Order of two Bloch levels at M in a hexagonal lattice with space group P6₃mc

A particle in the infinite continuum has H = −∇² + V, with

V = −0.5 C₁ + 0.4 C₂
C₁ = [sin x − sin y − sin(x − y)] sin z
C₂ = [cos x + cos y + cos(x − y)] sin 2z

The coordinates are the phases bᵢ·r of the cell's reciprocal basis, so ∇² = ∂x² + ∂x∂y + ∂y² + 0.25∂z², with energies in units of ħ²b₁²/2m. Reciprocal vectors G = (h, j, l) have integer entries, and |G|² = h² + hj + j² + 0.25l².

At Bloch vector k = (1/2, 0, 0), sector A is even under (x, y, z) → (x, x − y, z), and odd under (−x, −x + y, z + π). Sector B is even under (−x, −x + y, z + π) and (−x, −y, z + π). Bound their lowest levels, E_A and E_B, and Δ = E_B − E_A.

Bounds are rounded outwards (lower ones down, upper ones up). Percentages and bounds on Δ come from the printed numbers.

Term by term V ≥ −(0.5×3 + 0.4×3) = −2.7, and subdividing the cell proves V ≥ v = −1.65.

Sector A has symmetrized waves of kinetic energy 0.25, 0.5, 0.5, …, of which 19 are needed.

function | kinetic energy t | mean square
f₁ = sin(x/2) | 0.25 | 1/2
f₂ = cos(x/2) cos z | 0.5 | 1/4
f₃ = cos(x/2) sin z | 0.5 | 1/4
f₄ = cos(x/2 − y) sin z | 1 | 1/4
f₅ = sin(x/2) sin 2z | 1.25 | 1/4
f₆ = sin(x/2) cos 2z | 1.25 | 1/4
f₇ = sin(3x/2 − y) + sin(x/2 + y) | 1.75 | 1
f₈ = cos(3x/2 − y) cos z + cos(x/2 + y) cos z | 2 | 1/2
f₉ = cos(3x/2 − y) sin z + cos(x/2 + y) sin z | 2 | 1/2
f₁₀ = cos(3x/2) sin z | 2.5 | 1/4
f₁₁ = cos(x/2) cos 3z | 2.5 | 1/4
f₁₂ = sin(3x/2 − y) sin 2z + sin(x/2 + y) sin 2z | 2.75 | 1/2
f₁₃ = sin(3x/2 − y) cos 2z + sin(x/2 + y) cos 2z | 2.75 | 1/2
f₁₄ = sin(3x/2) sin 2z | 3.25 | 1/4
f₁₅ = sin(3x/2 − 2y) − sin(x/2 − 2y) | 3.25 | 1
f₁₆ = cos(3x/2 − 2y) cos z + cos(x/2 − 2y) cos z | 3.5 | 1/2
f₁₇ = cos(3x/2 − y) cos 3z + cos(x/2 + y) cos 3z | 4 | 1/2
f₁₈ = sin(3x/2 − 2y) cos 2z − sin(x/2 − 2y) cos 2z | 4.25 | 1/2
f₁₉ = cos(3x/2 − 2y) cos 3z + cos(x/2 − 2y) cos 3z | 5.5 | 1/2

C₁f₁ = (1/2) f₃ − f₄ + (1/2) f₉ − (1/2) f₁₀
C₂f₁ = −(1/2) f₅ + (1/2) f₁₂ + (1/2) f₁₄
Vf₁ = −0.25 f₃ + 0.5 f₄ − 0.2 f₅ − 0.25 f₉ + 0.25 f₁₀ + 0.2 f₁₂ + 0.2 f₁₄
C₁f₄ = −(1/2) f₁ + (1/2) f₆ + (1/4) f₇ − (1/4) f₁₃ − (1/4) f₁₅ + (1/4) f₁₈
C₂f₄ = (1/2) f₂ + (1/4) f₈ − (1/2) f₁₁ + (1/4) f₁₆ − (1/4) f₁₇ − (1/4) f₁₉
Vf₄ = 0.25 f₁ + 0.2 f₂ − 0.25 f₆ − 0.125 f₇ + 0.1 f₈ − 0.2 f₁₁ + 0.125 f₁₃ + 0.125 f₁₅ + 0.1 f₁₆ − 0.1 f₁₇ − 0.125 f₁₈ − 0.1 f₁₉

So f₁ has energy θ = 0.25, and squared couplings (after normalization) w₃ = 0.25²/2 = 0.03125, w₄ = 0.5²/2 = 0.125, w₅ = 0.2²/2 = 0.02, w₉ = 0.25² = 0.0625, w₁₀ = 0.25²/2 = 0.03125, w₁₂ = 0.2² = 0.04 and w₁₄ = 0.2²/2 = 0.02. Orthogonal to f₁ and f₄, H ≥ t + v ≥ 0.5 − 1.65 = −1.15. So E = −1.18 is a lower bound if the Schur complement of H − E on f₁ and f₄ is nonnegative. Each other function lowers that by at most the product of its couplings over t + v − E, which leaves 1/2 × [[a, b], [b, c]], with
a = 1.43 − 0.03125/0.03 − 0.02/0.78 − 0.0625/1.53 − 0.03125/2.03 − 0.04/2.28 − 0.02/2.78 ≥ 0.281
c = 1.09 − 0.02/0.03 − 0.03125/0.78 − 0.03125/1.28 − 0.01/1.53 − 0.02/2.03 − 0.015625/2.28 − 0.03125/2.78 − 0.01/3.03 − 0.01/3.53 − 0.015625/3.78 − 0.01/5.03 ≥ 0.312
b = 0.25
As a > 0 and ac ≥ b², E_A ≥ −1.18. From above, f₁ + u f₄ has energy (0.25 + 0.5 u + 0.5 u²)/(1 + 0.5 u²), and u = −0.56 gives E_A ≤ 0.11.

Sector B starts at t = 0.25, 0.5, 0.5, …, of which 21 are needed.

function | t | mean square
g₁ = cos(x/2) | 0.25 | 1/2
g₂ = sin(x/2) sin z | 0.5 | 1/4
g₃ = sin(x/2) cos z | 0.5 | 1/4
g₄ = cos(x/2 − y) | 0.75 | 1/2
g₅ = cos(x/2) cos 2z | 1.25 | 1/4
g₆ = cos(x/2) sin 2z | 1.25 | 1/4
g₇ = cos(3x/2 − y) + cos(x/2 + y) | 1.75 | 1
g₈ = cos(x/2 − y) cos 2z | 1.75 | 1/4
g₉ = cos(x/2 − y) sin 2z | 1.75 | 1/4
g₁₀ = sin(3x/2 − y) sin z + sin(x/2 + y) sin z | 2 | 1/2
g₁₁ = sin(3x/2 − y) cos z + sin(x/2 + y) cos z | 2 | 1/2
g₁₂ = cos(3x/2) | 2.25 | 1/2
g₁₃ = sin(3x/2) sin z | 2.5 | 1/4
g₁₄ = sin(3x/2) cos z | 2.5 | 1/4
g₁₅ = sin(x/2) cos 3z | 2.5 | 1/4
g₁₆ = cos(3x/2 − y) cos 2z + cos(x/2 + y) cos 2z | 2.75 | 1/2
g₁₇ = cos(3x/2 − y) sin 2z + cos(x/2 + y) sin 2z | 2.75 | 1/2
g₁₈ = cos(3x/2) cos 2z | 3.25 | 1/4
g₁₉ = cos(3x/2) sin 2z | 3.25 | 1/4
g₂₀ = sin(3x/2 − y) cos 3z + sin(x/2 + y) cos 3z | 4 | 1/2
g₂₁ = sin(3x/2) cos 3z | 4.5 | 1/4

C₁g₁ = (1/2) g₂ − (1/2) g₁₀ + (1/2) g₁₃
C₂g₁ = (1/2) g₆ + g₉ + (1/2) g₁₇ + (1/2) g₁₉
Vg₁ = −0.25 g₂ + 0.2 g₆ + 0.4 g₉ + 0.25 g₁₀ − 0.25 g₁₃ + 0.2 g₁₇ + 0.2 g₁₉
C₁g₂ = (1/4) g₁ − (1/2) g₄ − (1/4) g₅ + (1/4) g₇ + (1/2) g₈ − (1/4) g₁₂ − (1/4) g₁₆ + (1/4) g₁₈
C₂g₂ = −(1/4) g₃ + (1/4) g₁₁ + (1/4) g₁₄ + (1/4) g₁₅ − (1/4) g₂₀ − (1/4) g₂₁
Vg₂ = −0.125 g₁ − 0.1 g₃ + 0.25 g₄ + 0.125 g₅ − 0.125 g₇ − 0.25 g₈ + 0.1 g₁₁ + 0.125 g₁₂ + 0.1 g₁₄ + 0.1 g₁₅ + 0.125 g₁₆ − 0.125 g₁₈ − 0.1 g₂₀ − 0.1 g₂₁

Here θ = 0.25, and w₂ = 0.25²/2 = 0.03125, w₆ = 0.2²/2 = 0.02, w₉ = 0.4²/2 = 0.08, w₁₀ = 0.25² = 0.0625, w₁₃ = 0.25²/2 = 0.03125, w₁₇ = 0.2² = 0.04 and w₁₉ = 0.2²/2 = 0.02. Keeping g₁ and g₂, with E = −1.17 below 0.5 − 1.65:
a = 1.42 − 0.02/0.77 − 0.08/1.27 − 0.0625/1.52 − 0.03125/2.02 − 0.04/2.27 − 0.02/2.77 ≥ 1.249
c = 0.835 − 0.005/0.02 − 0.0625/0.27 − 0.0078125/0.77 − 0.0625/1.27 − 0.01/1.52 − 0.015625/1.77 − 0.01/2.02 − 0.015625/2.27 − 0.0078125/2.77 − 0.01/3.52 − 0.005/4.02 ≥ 0.26
b = −0.125
As a > 0 and ac ≥ b², E_B ≥ −1.17. From above, g₁ + u g₂ has energy (0.25 − 0.25 u + 0.25 u²)/(1 + 0.5 u²), and u = 0.73 gives E_B ≤ 0.16.

So far −1.28 ≤ Δ ≤ 1.34, which leaves the order open. Now let P project on a sector's n functions of least kinetic energy, listed above or not. Ritz's upper bound ignores the rest. Schur's lower bound keeps the couplings to them, but lowers V to −1.65 among them. Aronszajn's lowers W = V + 1.65 ≥ 0 to WP(PWP)⁻¹PW, and also bounds the second level, which Temple's inequality needs.

sector | n | Ritz (upper) | Schur | Aronszajn | Temple | (upper − best lower)/splitting | time
A | 1 | 0.25 | −1.18 | −1.16 | no bound | 6540% | 4 ms
A | 3 | 0.16 | −0.83 | −0.72 | no bound | 4082% | 5 ms
A | 7 | 0.01 | −0.31 | −0.24 | −3.82 | 1160% | 6 ms
A | 17 | −0.081 | −0.121 | −0.116 | −0.316 | 162% | 6 ms
A | 40 | −0.1026 | −0.1041 | −0.1040 | −0.1215 | 6.5% | 10 ms
A | 89 | −0.103712 | −0.103729 | −0.103729 | −0.104126 | 0.079% | 27 ms
A | 201 | −0.10372661 | −0.10372664 | −0.10372664 | −0.10372753 | 0.00014% | 0.1 s
B | 1 | 0.25 | −1.18 | −1.16 | no bound | 6540% | 5 ms
B | 3 | 0.16 | −1.01 | −0.92 | no bound | 5009% | 5 ms
B | 9 | 0.02 | −0.25 | −0.20 | −2.43 | 1020% | 6 ms
B | 21 | −0.066 | −0.091 | −0.089 | −0.285 | 107% | 7 ms
B | 50 | −0.08169 | −0.08228 | −0.08226 | −0.09368 | 2.6% | 13 ms
B | 111 | −0.0821630 | −0.0821663 | −0.0821663 | −0.0822882 | 0.015% | 37 ms
B | 246 | −0.08216593 | −0.08216594 | −0.08216595 | −0.08216612 | 4.6×10⁻⁵% | 0.1 s

Hence 0.02156067 ≤ Δ ≤ 0.02156071, and A is lower. The table's percentages take the splitting as 0.02156069. Among all the levels at this k (uncertified), E_A is band 1 and E_B is band 2.

First-order perturbation theory gives Δ = 0, missing the splitting. Second order gives 0.25 − 0.03125/0.25 − 0.125/0.75 − 0.02/1 − 0.0625/1.75 − 0.03125/2.25 − 0.04/2.5 − 0.02/3 ≈ −0.1339 for A, which is provably too low, by about 140% of |Δ|. For B it gives 0.25 − 0.03125/0.25 − 0.02/1 − 0.08/1.5 − 0.0625/1.75 − 0.03125/2.25 − 0.04/2.5 − 0.02/3 ≈ −0.0206, which is provably too high, by about 286% of |Δ|.

Against E_B ≈ −0.082, at n = 9 the Ritz value, 0.018, is 0.100 too high and the Schur bound, −0.246, is 0.164 too low. The omitted part of the state has mean kinetic energy 2.4 and mean potential −0.4 (uncertified), where the bound assumes −1.65. Giving every omitted function the least of their kinetic energies, 2, makes the Schur bound −0.326, which multiplies its error by 1.5. Using the floor −2.7 instead makes the Schur bound −0.875, which multiplies its error by 4.8.